Certified correlations of the spin-½ Heisenberg bond-alternating chain

Each cell n ∈ ℤ has spins aₙ and bₙ of length ½ (ħ = 1), and

H = Σₙ [aₙ·bₙ + 0.25 bₙ·aₙ₊₁].

Bound the mean of O = aₙ·aₙ₊₁, averaged over n, in every ground state, and then other correlations.

Bounds, including those on probabilities, are rounded outwards (lower ones down, upper ones up). Widths and probabilities come from the printed bounds.

The spectrum of O runs from −0.75 to 0.25. A matrix-product state of bond dimension χ = 16 has energy at most U = −0.756254 per cell. A ground state of H is a trial state for H + tΣₙO, so if that operator's energy is at least L(t), then t⟨O⟩ ≥ L(t) − U.

For t = 0.25, that operator is the sum of the translates of

K = a₁·b₁ + 0.25 b₁·a₂ + 0.25 a₁·a₂.

For total spin ½, with a₁ + b₁ of length 0 or 1, the matrix is [[−3/4, 0], [0, 0]]. The sectors of K begin at −0.75 for total spin ½ and 0.375 for 3/2. So ⟨O⟩ ≥ (−0.75 + 0.756254)/0.25 ≥ 0.025.

For t = −0.25, take

K = 0.15 a₁·b₁ + 0.85 a₂·b₂ + 0.25 b₁·a₂ + 0.05 a₁·a₂ − 0.3 a₂·a₃.

The sectors of K begin at −0.7764 for total spin ½, −0.623 for 3/2 and 0.25 for 5/2. So ⟨O⟩ ≤ (−0.777 + 0.756254)/(−0.25) ≤ 0.083.

Averaged over translations, any state's density matrix on the consecutive sites a₁, b₁, a₂, b₂, a₃, b₃, a₄, b₄, a₅, b₅ (written a₁…b₅) has equal marginals on its first and last eight spins. Minimizing the energy over all such matrices, at round values of t picked with hindsight from the optimization below, gives:

t | L(t) | ⟨O⟩
−0.02 | −0.757257 | ≤ 0.0502
−0.01 | −0.756750 | ≤ 0.0496
−0.005 | −0.756502 | ≤ 0.0496
0.005 | −0.756021 | ≥ 0.0466
0.01 | −0.755786 | ≥ 0.0468
0.02 | −0.755330 | ≥ 0.0462

With t optimized for each side (in places only coarsely), and shown rounded, the interval closes as follows. Each row rests on separate certificates, which are not printed. Widths are fractions of the operator's spectral range.

best cluster tried of each length, by L(0) | L(0) | best t found (lower, upper) | ⟨O⟩ | width | time
a₁b₁a₂ | −0.7632 | 0.187, −0.228 | 0.028 to 0.155 | 13% | 0.3 s
a₁…b₂ | −0.7632 | 0.188, −0.27 | 0.028 to 0.155 | 13% | 0.3 s
a₁…a₃ | −0.75675 | 0.0688, −0.070 | 0.039 to 0.068 | 2.9% | 0.09 s
a₁…b₃ | −0.75675 | 0.0688, −0.070 | 0.039 to 0.068 | 2.9% | 0.4 s
a₁…a₄ | −0.756298 | 0.022, −0.022 | 0.0447 to 0.0527 | 0.80% | 0.4 s
a₁…b₄ | −0.756298 | 0.022, −0.022 | 0.0447 to 0.0527 | 0.80% | 0.2 s
a₁…a₅ | −0.756259 | 0.0074, −0.0075 | 0.0468 to 0.0495 | 0.27% | 0.8 s
a₁…b₅ | −0.756259 | 0.0074, −0.0075 | 0.0468 to 0.0495 | 0.27% | 5 s

Without any U, a₁…b₅ allows −0.468 to 0.25; with U = −0.312 (χ = 1), −0.404 to 0.25; with U = −0.752 (χ = 2), 0.008 to 0.085.

The same method bounds other means. The last two columns, from the density matrix that gives L(0) and from the trial state, are uncertified.

operator | spectral range | proved on a₁…b₅ | width | at L(0) | trial state
aₙ·bₙ | 1 | −0.74367 to −0.74292 | 0.075% | −0.74330 | −0.74332
bₙ·aₙ₊₁ | 1 | −0.0534 to −0.0503 | 0.31% | −0.0518 | −0.0518
aₙ·aₙ₊₁ | 1 | 0.0468 to 0.0495 | 0.27% | 0.0482 | 0.0481
aₙ·bₙ₊₁ | 1 | −0.0527 to −0.0497 | 0.30% | −0.0512 | −0.0511
bₙ·aₙ₊₂ | 1 | −0.0070 to −0.0039 | 0.31% | −0.0054 | −0.0048
aₙ·aₙ₊₂ | 1 | 0.0041 to 0.0071 | 0.30% | 0.0056 | 0.0050
aₙ·bₙ₊₂ | 1 | −0.0074 to −0.0043 | 0.31% | −0.0059 | −0.0053
bₙ·aₙ₊₃ | 1 | −0.0074 to 0.0005 | 0.79% | −0.0059 | −0.0006
aₙ·aₙ₊₃ | 1 | −0.0004 to 0.0071 | 0.75% | 0.0056 | 0.0006

These averages over n have consequences. The spins aₙ and bₙ are entangled for at least some n, as −0.74292 < −0.25, the limit for separable states, and form a singlet with mean probability 99.2 to 99.4%. The signs of ⟨bₙ·aₙ₊₃⟩ and ⟨aₙ·aₙ₊₃⟩ stay open.